Metropolis dynamics of the Lifson–Roig helix–coil model

Each residue of an infinite chain is coil (c) or helical (h). A configuration's weight has a factor 1/3 for each h that is next to a c. Each site flips at the rate min(1, new weight/old weight). Bound the generator's gap Δ in equilibrium.

All bounds are rounded outwards (lower ones down, upper ones up), and the certificate's g − Σa is rounded down. The percentage width comes from the printed bounds, as does the percentage after “at least”, which is rounded down.

Minus the generator is H = Σhᵢ, where hᵢ flips site i (the dot), and is a projector times the sum g of its two rates:
context | c → h | h → c | g
cc·cc cc·ch cc·hc ch·cc ch·ch hc·cc hc·ch hc·hc | 1/3 | 1 | 4/3
cc·hh ch·hc hc·hh hh·cc hh·ch | 1 | 1 | 2
ch·hh hh·hc | 1 | 1/3 | 4/3
hh·hh | 1 | 1/9 | 10/9

Path coupling gives Δ ≥ κ if a one-site difference between two copies always heals faster, by κ, than it spreads. It spreads to a neighbour at the difference of that neighbour's two flip rates. The worst contexts, one for each net rate:
context | healing rate | spreading rates at offsets −2,−1,1,2 | net
cchh·hhhh | 10/9 | 0, 2/3, 8/9, 2/9 | −2/3
ccch·hhhc | 4/3 | 2/3, 0, 8/9, 2/3 | −8/9
cchh·hhhc | 10/9 | 0, 2/3, 8/9, 2/3 | −10/9
chhh·hhhh | 10/9 | 2/3, 8/9, 8/9, 2/9 | −14/9
chhh·hhhc | 10/9 | 2/3, 8/9, 8/9, 2/3 | −2
So it fails.

On 2 free sites (in parentheses) between fixed ones, the slowest blocks of H are
cc(cc,ch,hc,hh)cc (and 3 more with this spectrum): [[2,−1,−1,0], [−3,4,0,−1], [−3,0,4,−1], [0,−3,−3,6]]/3, eigenvalues 0, 4/3 (×2), 8/3
cc(cc,ch,hc,hh)hc (and 3 more with this spectrum): [[2,−1,−1,0], [−3,6,0,−3], [−3,0,6,−3], [0,−3,−3,6]]/3, characteristic polynomial x(x − 2)(3x² − 14x + 12), eigenvalues 0, (7 − √13)/3, 2, (7 + √13)/3
ch(cc,ch,hc,hh)hc: [[2,−1,−1,0], [−3,6,0,−3], [−3,0,6,−3], [0,−1,−1,2]]/3, eigenvalues 0, 2/3, 2, 8/3
ch(cc,ch,hc,hh)hh (and 1 more with this spectrum): [[12,−9,−3,0], [−9,18,0,−9], [−9,0,18,−9], [0,−3,−1,4]]/9, characteristic polynomial x(x − 2)(27x² − 102x + 64), eigenvalues 0, (17 − √97)/9, 2, (17 + √97)/9
hh(cc,ch,hc,hh)hh: [[18,−9,−9,0], [−9,18,0,−9], [−9,0,18,−9], [0,−1,−1,2]]/9, characteristic polynomial x(x − 2)(9x² − 38x + 24), eigenvalues 0, (19 − √145)/9, 2, (19 + √145)/9

On 3 free sites, the slowest blocks of H are
ch(ccc,cch,chc,chh,hcc,hch,hhc,hhh)hh (and 1 more with this spectrum): [[15,−9,−3,0,−3,0,0,0], [−9,21,0,−9,0,−3,0,0], [−9,0,27,−9,0,0,−9,0], [0,−9,−3,21,0,0,0,−9], [−9,0,0,0,27,−9,−9,0], [0,−9,0,0,−9,27,0,−9], [0,0,−9,0,−9,0,27,−9], [0,0,0,−3,0,−1,−1,5]]/9, characteristic polynomial x(3x² − 16x + 18)(81x⁵ − 1098x⁴ + 5526x³ − 12724x² + 13040x − 4400), eigenvalues 0, 0.637, (8 − √10)/3, 2.12, 2.26, …
hh(ccc,cch,chc,chh,hcc,hch,hhc,hhh)hh: [[21,−9,−3,0,−9,0,0,0], [−9,27,0,−9,0,−9,0,0], [−9,0,27,−9,0,0,−9,0], [0,−9,−3,21,0,0,0,−9], [−9,0,0,0,27,−9,−9,0], [0,−9,0,0,−9,27,0,−9], [0,0,−3,0,−9,0,21,−9], [0,0,0,−1,0,−1,−1,3]]/9, characteristic polynomial x(3x² − 16x + 18)(81x⁵ − 1134x⁴ + 5886x³ − 13968x² + 14672x − 4968), eigenvalues 0, 0.619, (8 − √10)/3, 2.14, 2.54, …

A short certificate, checked exactly, is M = 0.5{h₁,h₂} + 0.5{h₂,h₃} + {h₁,h₃} + ΣᵢΣ_P aᵢ(P) g(P) Pᵢ ≥ 0, where h = Σg(P) P, with one projector P for each context:
context | g | a₁, a₂, a₃ | g − Σa
cc·cc | 4/3 | 0.6, −0.15, 0.56 | 0.323
cc·ch | 4/3 | 0.1, 0.4, 0.51 | 0.323
cc·hc | 4/3 | −0.15, 0.6, 0.56 | 0.323
cc·hh | 2 | 0.35, 0.7, 0.63 | 0.32
ch·cc | 4/3 | 0.6, 0.6, −0.19 | 0.323
ch·ch | 4/3 | 0, 1.15, −0.14 | 0.323
ch·hc | 2 | 1, −0.35, 1.03 | 0.32
ch·hh | 4/3 | 0.31, −0.1, 0.8 | 0.323
hc·cc | 4/3 | 0.6, 0.4, 0.01 | 0.323
hc·ch | 4/3 | 0, 1, 0.01 | 0.323
hc·hc | 4/3 | −0.1, 1.2, −0.09 | 0.323
hc·hh | 2 | 0.4, 1, 0.28 | 0.32
hh·cc | 2 | 0.64, 0.7, 0.34 | 0.32
hh·ch | 2 | 0.4, 0.93, 0.35 | 0.32
hh·hc | 4/3 | 0.8, −0.1, 0.31 | 0.323
hh·hh | 10/9 | 0.3, 0.2, 0.29 | 0.321
The anticommutators have total weight 1 at each distance up to 2, as in H², and farther terms commute and have products ≥ 0. So the translates of M add up to at most H² − 0.32H, and Δ ≥ 0.32.

The transfer matrix on cc, ch, hc, hh is [[3,3,0,0], [0,0,1,1], [3,3,0,0], [0,0,1,3]]/3. From x(9x³ − 18x² + 6x + 2) = 0 its top eigenvalue is 1.421, with left vector (1, 1, 0.4206, 0.7925) and right (1, 0.4206, 1, 0.7925). Unrounded, these give P(ccc) = 0.285, P(cch) = 0.120, P(chc) = 0.0950, P(chh) = 0.0753, P(hcc) = 0.120, P(hch) = 0.0504, P(hhc) = 0.0753, P(hhh) = 0.179.

Upper bounds. A test function Σₓe^(ikx)uₓ gives Δ ≤ f/S, its Dirichlet form over its variance, per site. Below, [w] is 1 where the string w occurs and 0 elsewhere. For u = [c] at k = 0, f sums probability × rate × |change|² over one direction of each move that contributes: c(h→c) 0.17033 × 1 × 1; h(h→c)c 0.075309 × 1 × 1; ch(h→c)hc 0.015695 × 1 × 1; ch(h→c)hh 0.037316 × 1/3 × 1; hh(h→c)hc 0.037316 × 1/3 × 1; hh(h→c)hh 0.088722 × 1/9 × 1. S is the Fourier sum of the covariances at all distances, and both come from unrounded values. The best few distinct bounds from each length of string, with k the best multiple of π/2 or π/3 for each u:
u | mean | covariance at distance 0, 1, … | k | S | f | Δ ≤
[c] | 0.575 | 0.244, 0.0740, 0.0491 | 0 | 0.60550 | 0.29607 | 0.489
[cc] | 0.405 | 0.241, 0.121, 0.0367 | 0 | 0.6621 | 0.5307 | 0.802
[hh] | 0.254 | 0.190, 0.114, 0.0613 | 0 | 0.691 | 0.352 | 0.510
[ccc] | 0.285 | 0.204, 0.119, 0.0600 | 0 | 0.6513 | 0.6966 | 1.07
[hhh] | 0.179 | 0.147, 0.0940, 0.0567 | 0 | 0.583 | 0.310 | 0.532
[hhhh] | 0.126 | 0.110, 0.0728, 0.0466, 0.0281 | 0 | 0.4721 | 0.2706 | 0.574
Optimizing u on 3, 4, 5, 7, 9 sites (4, 8, 16, 64, 256 parameters, 0.7 s) gives Δ ≤ 0.442, 0.430, 0.429, 0.428, 0.427 at k = 0.

Lower bounds. Let εₘ be the least nonzero level of m consecutive terms with the worst fixed boundary. Terms more than 2 apart commute, so their products are ≥ 0, and ‖h‖ ≤ 2. Squaring the block and adding its translates, as Knabe did, then gives Δ ≥ (mεₘ − 2² × 2)/(m − 2), which no length below makes positive. More flexibly, a semidefinite program makes Σᵢⱼhᵢhⱼ/(m − |i − j|) − γΣhᵢ/m + Y⊗1 − 1⊗Y ≥ 0 on the block, where Y acts on the excited states of m − 1 terms, within each class of strings that they connect. Over all translates Y cancels and only distant products are missing, so H² ≥ γH and Δ ≥ γ.
m | largest matrix | εₘ ≥ | that boundary | unknowns in Y | γ | seconds
3 | 8 | 0.6193 | hh…hh | 96 | 0.338 | 0.1
4 | 16 | 0.5395 | hh…hh | 448 | 0.384 | 0.2
5 | 32 | 0.4958 | hh…hh | 1920 | 0.405 | 2
6 | 64 | 0.4708 | hh…hh | 7936 | 0.416 | 74
7 | 128 | 0.4562 | hh…hh | – | not run | 0.1
8 | 256 | 0.4474 | hh…hh | – | not run | 0.6

What mattered at m = 5. Each version of that inequality is limited by a worst block state (uncertified), whose products at distance 0, 1, … add up to about the best γ, in units of its energy. With Y = 0 it has 15.5, 21.0, 27.0, 21.0, 15.5% of its energy on successive terms, whereas Y forces equal shares.
version | % of its energy in the leading contexts | products by distance | γ
Y = 0 | hh·hh: 14, ch·hh: 13, hh·hc: 13, hc·hh: 9, the rest: 51 | 1.548, −0.948, −0.431, 0.012, 0.001 | 0.181
no products beyond distance 2 | hh·hh: 39, hc·hh: 9, hh·ch: 9, cc·hh: 9, the rest: 34 | 1.494, −0.876, −0.275 | 0.342
full | hh·hh: 25, cc·hh: 12, hh·cc: 12, ch·hh: 9, the rest: 42 | 1.557, −0.852, −0.330, 0.022, 0.008 | 0.405

So 0.416 ≤ Δ ≤ 0.427, a width of 2.6% of the upper bound. The level ε₈ exceeds Δ by at least 4.7%.